Testing 13 moments of three boson modes

The a are boson annihilation operators. Does any state have these means?
  (a) ⟨a₁†a₁⟩ = 1.1, ⟨a₃†a₁⟩ = 0.05, ⟨a₃†a₃⟩ = 0.95, ⟨a₃†²a₃²⟩ = 1, ⟨a₃†a₂a₃²⟩ = 0, ⟨a₃†²a₁a₃⟩ = 0.4, ⟨a₁†a₁a₂a₃⟩ = 0.2, ⟨a₂†a₃†²a₁⟩ = −0.1, ⟨a₃†a₁a₂a₃⟩ = 0, ⟨a₁†a₂†a₁a₂⟩ = 0.05, ⟨a₁†a₃†a₁a₃⟩ = 0.05, ⟨a₂†a₃†a₁a₂⟩ = 0.05, ⟨a₂†a₃†a₂a₃⟩ = 0.05
  (b) ⟨a₁†a₁⟩ = 0.42, ⟨a₃†a₁⟩ = 0.32, ⟨a₃†a₃⟩ = 0.58, ⟨a₃†²a₃²⟩ = 0.1, ⟨a₃†a₂a₃²⟩ = −0.2, ⟨a₃†²a₁a₃⟩ = −0.1, ⟨a₁†a₁a₂a₃⟩ = 0, ⟨a₂†a₃†²a₁⟩ = 0, ⟨a₃†a₁a₂a₃⟩ = 0, ⟨a₁†a₂†a₁a₂⟩ = 0.2, ⟨a₁†a₃†a₁a₃⟩ = 0.32, ⟨a₂†a₃†a₁a₂⟩ = 0.1, ⟨a₂†a₃†a₂a₃⟩ = 0.08
  (c) ⟨a₁†a₁⟩ = 1.08, ⟨a₃†a₁⟩ = 0.78, ⟨a₃†a₃⟩ = 0.64, ⟨a₃†²a₃²⟩ = 0.42, ⟨a₃†a₂a₃²⟩ = 0, ⟨a₃†²a₁a₃⟩ = 0.32, ⟨a₁†a₁a₂a₃⟩ = 0.2, ⟨a₂†a₃†²a₁⟩ = 0.1, ⟨a₃†a₁a₂a₃⟩ = 0.1, ⟨a₁†a₂†a₁a₂⟩ = 0.12, ⟨a₁†a₃†a₁a₃⟩ = 0.22, ⟨a₂†a₃†a₁a₂⟩ = 0.02, ⟨a₂†a₃†a₂a₃⟩ = 0.02
  (d) ⟨a₁†a₁⟩ = 0.34, ⟨a₃†a₁⟩ = 0.12, ⟨a₃†a₃⟩ = 0.54, ⟨a₃†²a₃²⟩ = 0.32, ⟨a₃†a₂a₃²⟩ = 0.4, ⟨a₃†²a₁a₃⟩ = 0.2, ⟨a₁†a₁a₂a₃⟩ = 0, ⟨a₂†a₃†²a₁⟩ = −0.1, ⟨a₃†a₁a₂a₃⟩ = 0.1, ⟨a₁†a₂†a₁a₂⟩ = 0.02, ⟨a₁†a₃†a₁a₃⟩ = 0.2, ⟨a₂†a₃†a₁a₂⟩ = 0.02, ⟨a₂†a₃†a₂a₃⟩ = 0.32

(a) For A = x₁·a₁a₂ + x₂·a₃†a₁ + x₃·a₂a₃ + x₄·a₃†a₃ with real x, every state has ⟨A†A⟩ = xᵀMx ≥ 0. Here Mᵢⱼ is the real part of ⟨Oᵢ†Oⱼ⟩, for the operators O in A. The given means are real, so the adjoint of each operator has the same mean:
  M₁₁ = ⟨a₁†a₂†a₁a₂⟩; M₁₂ = ⟨a₁†a₁a₂a₃⟩; M₁₃ = ⟨a₂†a₃†a₁a₂⟩; M₁₄ = ⟨a₃†a₁a₂a₃⟩
  M₂₂ = ⟨a₁†a₁⟩ + ⟨a₁†a₃†a₁a₃⟩; M₂₃ = ⟨a₂†a₃†²a₁⟩; M₂₄ = ⟨a₃†a₁⟩ + ⟨a₃†²a₁a₃⟩
  M₃₃ = ⟨a₂†a₃†a₂a₃⟩; M₃₄ = ⟨a₃†a₂a₃²⟩
  M₄₄ = ⟨a₃†a₃⟩ + ⟨a₃†²a₃²⟩
With the given numbers, M = [[0.05, 0.2, 0.05, 0], [0.2, 1.15, −0.1, 0.45], [0.05, −0.1, 0.05, 0], [0, 0.45, 0, 1.95]]. No principal 2 × 2 minor is negative. Completing squares,
  20xᵀMx = (3/13)(3x₂ + 13x₄)² + (x₁ + 4x₂ + x₃)² + (1/208)(32x₂ − 39x₃)² − (117/16)x₃².

The squared forms are independent, so a negative coefficient makes xᵀMx negative for some x, and no state has these means. For example, A = 2a₁a₂ − a₃†a₁ − 2a₂a₃ demands ⟨a₁†a₁⟩ + 4⟨a₂†a₃†²a₁⟩ − 8⟨a₂†a₃†a₁a₂⟩ − 4⟨a₁†a₁a₂a₃⟩ + 4⟨a₁†a₂†a₁a₂⟩ + ⟨a₁†a₃†a₁a₃⟩ + 4⟨a₂†a₃†a₂a₃⟩ ≥ 0, but 1.1 + 4·(−0.1) − 8·0.05 − 4·0.2 + 4·0.05 + 0.05 + 4·0.05 = −0.05.

(b) With the given numbers, M = [[0.2, 0, 0.1, 0], [0, 0.74, 0, 0.22], [0.1, 0, 0.08, −0.2], [0, 0.22, −0.2, 0.68]]. Completing squares,
  50xᵀMx = (5/2)(2x₁ + x₃)² + (1/6)(3x₃ − 20x₄)² + (1/37)(37x₂ + 11x₄)² − (3989/111)x₄².

No state has these means: A = a₁a₂ − 3a₂a₃ − a₃†a₃ demands ⟨a₃†a₃⟩ − 2⟨a₃†a₁a₂a₃⟩ − 6⟨a₂†a₃†a₁a₂⟩ + ⟨a₁†a₂†a₁a₂⟩ + 6⟨a₃†a₂a₃²⟩ + 9⟨a₂†a₃†a₂a₃⟩ + ⟨a₃†²a₃²⟩ ≥ 0, but 0.58 − 6·0.1 + 0.2 + 6·(−0.2) + 9·0.08 + 0.1 = −0.2.

(c) With the given numbers, M = [[0.12, 0.2, 0.02, 0.1], [0.2, 1.3, 0.1, 1.1], [0.02, 0.1, 0.02, 0], [0.1, 1.1, 0, 1.06]]. Completing squares,
  50xᵀMx = (x₁ + 5x₂ + x₃)² + 5(x₁ + x₂ + x₄)² + (5/7)(7x₂ + 10x₄)² − (164/7)x₄².

No state has these means: A = a₃†a₁ − a₂a₃ − a₃†a₃ demands −2⟨a₃†a₁⟩ + ⟨a₁†a₁⟩ + ⟨a₃†a₃⟩ − 2⟨a₂†a₃†²a₁⟩ − 2⟨a₃†²a₁a₃⟩ + ⟨a₁†a₃†a₁a₃⟩ + 2⟨a₃†a₂a₃²⟩ + ⟨a₂†a₃†a₂a₃⟩ + ⟨a₃†²a₃²⟩ ≥ 0, but −2·0.78 + 1.08 + 0.64 − 2·0.1 − 2·0.32 + 0.22 + 0.02 + 0.42 = −0.02.

(d) With the given numbers, M = [[0.02, 0, 0.02, 0.1], [0, 0.54, −0.1, 0.32], [0.02, −0.1, 0.32, 0.4], [0.1, 0.32, 0.4, 0.86]]. Completing squares,
  50xᵀMx = (x₁ + x₃ + 5x₄)² + (5/3)(−x₂ + 3x₃ + 3x₄)² + 3(7x₂ + x₄)² − (365/3)x₂².

No state has these means: A = a₁a₂ + a₃†a₁ + a₂a₃ − a₃†a₃ demands −2⟨a₃†a₁⟩ + ⟨a₁†a₁⟩ + ⟨a₃†a₃⟩ − 2⟨a₃†a₁a₂a₃⟩ + 2⟨a₂†a₃†²a₁⟩ + 2⟨a₂†a₃†a₁a₂⟩ − 2⟨a₃†²a₁a₃⟩ + 2⟨a₁†a₁a₂a₃⟩ + ⟨a₁†a₂†a₁a₂⟩ + ⟨a₁†a₃†a₁a₃⟩ − 2⟨a₃†a₂a₃²⟩ + ⟨a₂†a₃†a₂a₃⟩ + ⟨a₃†²a₃²⟩ ≥ 0, but −2·0.12 + 0.34 + 0.54 − 2·0.1 + 2·(−0.1) + 2·0.02 − 2·0.2 + 0.02 + 0.2 − 2·0.4 + 0.32 + 0.32 = −0.06.